A Jastrow factor for the transverse-field Ising model on a tree of eight sites

Each site has a spin ½ with Pauli matrices X, Y, Z, and a string is a product of these. Enclose the lowest eigenvalue E₀ of
  (a) H = −2Z₁Z₂ − Z₂Z₃ − 2Z₂Z₄ − 2Z₄Z₅ − 2Z₅Z₆ − Z₅Z₇ − 2Z₇Z₈ − X₁ − 5X₂ − X₃ − X₄ − X₅ − 3X₆ − X₇ − 5X₈
  (b) H = −Z₁Z₂ − Z₂Z₃ − 3Z₂Z₄ − 3Z₄Z₅ − Z₅Z₆ − Z₅Z₇ − Z₇Z₈ − X₁ − X₂ − X₃ − 2X₄ − X₅ − X₆ − X₇ − 3X₈

Bounds are rounded outwards (lower ones down, upper ones up). Percentages come from the rounded numbers as printed.

(a) Call a bond broken if its ZZ term is positive, and let ψ be the product of a factor x for each broken bond. No off-diagonal element of H is positive, so the least value of Hψ/ψ is a lower bound (Barta). Flipping a spin multiplies ψ by x for each of its bonds that breaks, and by 1/x for each that heals. Divide the size of each ZZ coupling into shares for its first and second site. Then Hψ/ψ is a sum over sites of a field term, the coefficient of X times those factors, and a bond term, the shares of the broken bonds minus those of the others. Each site can be minimized separately. Take
bond | x | shares of its two sites
1–2 | 3/4 | 1/2, 3/2
2–3 | 4/5 | 3/4, 1/4
2–4 | 4/5 | 7/4, 1/4
4–5 | 3/5 | 3/4, 5/4
5–6 | 3/5 | 1/4, 7/4
5–7 | 2/3 | 1/2, 1/2
7–8 | 2/3 | 1/4, 7/4
Each line names a site's bonds, and gives its field term plus its bond term for every pattern, in binary order with 1 for broken (00, 01, 10, 11 for two bonds):
  site 1 (1–2), x = (3/4), shares (1/2): −3/4 − 1/2, −4/3 + 1/2; least −5/4
  site 2 (1–2, 2–3, 2–4), x = (3/4, 4/5, 4/5), shares (3/2, 3/4, 7/4): −12/5 − 4, −15/4 − 1/2, −15/4 − 5/2, −375/64 + 1, −64/15 − 1, −20/3 + 5/2, −20/3 + 1/2, −125/12 + 4; least −77/12
  site 3 (2–3), x = (4/5), shares (1/4): −4/5 − 1/4, −5/4 + 1/4; least −21/20
  site 4 (2–4, 4–5), x = (4/5, 3/5), shares (1/4, 3/4): −12/25 − 1, −4/3 + 1/2, −3/4 − 1/2, −25/12 + 1; least −37/25
  site 5 (4–5, 5–6, 5–7), x = (3/5, 3/5, 2/3), shares (5/4, 1/4, 1/2): −6/25 − 2, −27/50 − 1, −2/3 − 3/2, −3/2 − 1/2, −2/3 + 1/2, −3/2 + 3/2, −50/27 + 1, −25/6 + 2; least −56/25
  site 6 (5–6), x = (3/5), shares (7/4): −9/5 − 7/4, −5 + 7/4; least −71/20
  site 7 (5–7, 7–8), x = (2/3, 2/3), shares (1/2, 1/4): −4/9 − 3/4, −1 − 1/4, −1 + 1/4, −9/4 + 3/4; least −3/2
  site 8 (7–8), x = (2/3), shares (7/4): −10/3 − 7/4, −15/2 + 7/4; least −23/4
So E₀ ≥ −5/4 − 77/12 − 21/20 − 37/25 − 56/25 − 71/20 − 3/2 − 23/4 = −6971/300 ≥ −23.2367.

For an upper bound, take these blocks side by side (unnormalized, with Z = 1 on ↑):
  |↑↑⟩ + |↑↓⟩ + |↓↑⟩ + 2|↓↓⟩ on sites 1 and 2, with ⟨X₁⟩ = ⟨X₂⟩ = 6/7, ⟨Z₂⟩ = −3/7, ⟨Z₁Z₂⟩ = 3/7
  2|↑⟩ + 3|↓⟩ on site 3, with ⟨X₃⟩ = 12/13, ⟨Z₃⟩ = −5/13
  |↑⟩ + 5|↓⟩ on site 4, with ⟨X₄⟩ = 5/13, ⟨Z₄⟩ = −12/13
  |↑↑⟩ + |↑↓⟩ + 4|↓↑⟩ + 7|↓↓⟩ on sites 5 and 6, with ⟨X₅⟩ = 22/67, ⟨Z₅⟩ = −63/67, ⟨X₆⟩ = 58/67, ⟨Z₅Z₆⟩ = 33/67
  |↑↑⟩ + |↑↓⟩ + 2|↓↑⟩ + 3|↓↓⟩ on sites 7 and 8, with ⟨X₇⟩ = 2/3, ⟨Z₇⟩ = −11/15, ⟨X₈⟩ = 14/15, ⟨Z₇Z₈⟩ = 1/3
A term's mean is the product of its parts' means in the blocks. This gives ⟨H⟩ = −2·(3/7) − (−3/7)·(−5/13) − 2·(−3/7)·(−12/13) − 2·(−12/13)·(−63/67) − 2·(33/67) − (−63/67)·(−11/15) − 2·(1/3) − 6/7 − 5·(6/7) − 12/13 − 5/13 − 22/67 − 3·(58/67) − 2/3 − 5·(14/15) ≤ −20.5996.

Hence −23.2367 ≤ E₀ ≤ −20.5996, a gap of 13% of the trial energy's depth below the spectrum's mean (at 0). Numerically (uncertified) E₀ ≈ −20.9463, so the lower bound has 87% of the slack.

(b) Take
bond | x | shares of its two sites
1–2 | 3/5 | 3/4, 1/4
2–3 | 3/5 | 1/2, 1/2
2–4 | 3/5 | 7/4, 5/4
4–5 | 3/5 | 5/4, 7/4
5–6 | 1/2 | 1/4, 3/4
5–7 | 3/5 | 1/2, 1/2
7–8 | 3/4 | 1/4, 3/4
The site terms are
  site 1 (1–2), x = (3/5), shares (3/4): −3/5 − 3/4, −5/3 + 3/4; least −27/20
  site 2 (1–2, 2–3, 2–4), x = (3/5, 3/5, 3/5), shares (1/4, 1/2, 7/4): −27/125 − 5/2, −3/5 + 1, −3/5 − 3/2, −5/3 + 2, −3/5 − 2, −5/3 + 3/2, −5/3 − 1, −125/27 + 5/2; least −679/250
  site 3 (2–3), x = (3/5), shares (1/2): −3/5 − 1/2, −5/3 + 1/2; least −7/6
  site 4 (2–4, 4–5), x = (3/5, 3/5), shares (5/4, 5/4): −18/25 − 5/2, −2, −2, −50/9 + 5/2; least −161/50
  site 5 (4–5, 5–6, 5–7), x = (3/5, 1/2, 3/5), shares (7/4, 1/4, 1/2): −9/50 − 5/2, −1/2 − 3/2, −18/25 − 2, −2 − 1, −1/2 + 1, −25/18 + 2, −2 + 3/2, −50/9 + 5/2; least −55/18
  site 6 (5–6), x = (1/2), shares (3/4): −1/2 − 3/4, −2 + 3/4; least −5/4
  site 7 (5–7, 7–8), x = (3/5, 3/4), shares (1/2, 1/4): −9/20 − 3/4, −4/5 − 1/4, −5/4 + 1/4, −20/9 + 3/4; least −53/36
  site 8 (7–8), x = (3/4), shares (3/4): −9/4 − 3/4, −4 + 3/4; least −13/4
So E₀ ≥ −27/20 − 679/250 − 7/6 − 161/50 − 55/18 − 5/4 − 53/36 − 13/4 ≥ −17.4805.

For an upper bound, take these blocks side by side:
  |↑⟩ + 2|↓⟩ on site 1, with ⟨X₁⟩ = 4/5, ⟨Z₁⟩ = −3/5
  |↑↓↓⟩ + |↓↑↓⟩ + |↓↓↑⟩ + 7|↓↓↓⟩ on sites 2, 4 and 5, with ⟨X₂⟩ = ⟨X₄⟩ = ⟨X₅⟩ = 7/26, ⟨Z₂⟩ = ⟨Z₅⟩ = −25/26, ⟨Z₂Z₄⟩ = ⟨Z₄Z₅⟩ = 12/13
  |↑⟩ + 2|↓⟩ on site 3, with ⟨X₃⟩ = 4/5, ⟨Z₃⟩ = −3/5
  |↑⟩ + 2|↓⟩ on site 6, with ⟨X₆⟩ = 4/5, ⟨Z₆⟩ = −3/5
  |↑↑⟩ + |↑↓⟩ + 2|↓↑⟩ + 3|↓↓⟩ on sites 7 and 8, with ⟨X₇⟩ = 2/3, ⟨Z₇⟩ = −11/15, ⟨X₈⟩ = 14/15, ⟨Z₇Z₈⟩ = 1/3
This gives ⟨H⟩ = −(−3/5)·(−25/26) − (−25/26)·(−3/5) − 3·(12/13) − 3·(12/13) − (−25/26)·(−3/5) − (−25/26)·(−11/15) − 1/3 − 4/5 − 7/26 − 4/5 − 2·(7/26) − 7/26 − 4/5 − 2/3 − 3·(14/15) = −2974/195 ≤ −15.2512.

Hence −17.4805 ≤ E₀ ≤ −15.2512, a gap of 15% of the trial energy's depth below the spectrum's mean (at 0). Numerically E₀ ≈ −15.4323, so the lower bound has 92% of the slack.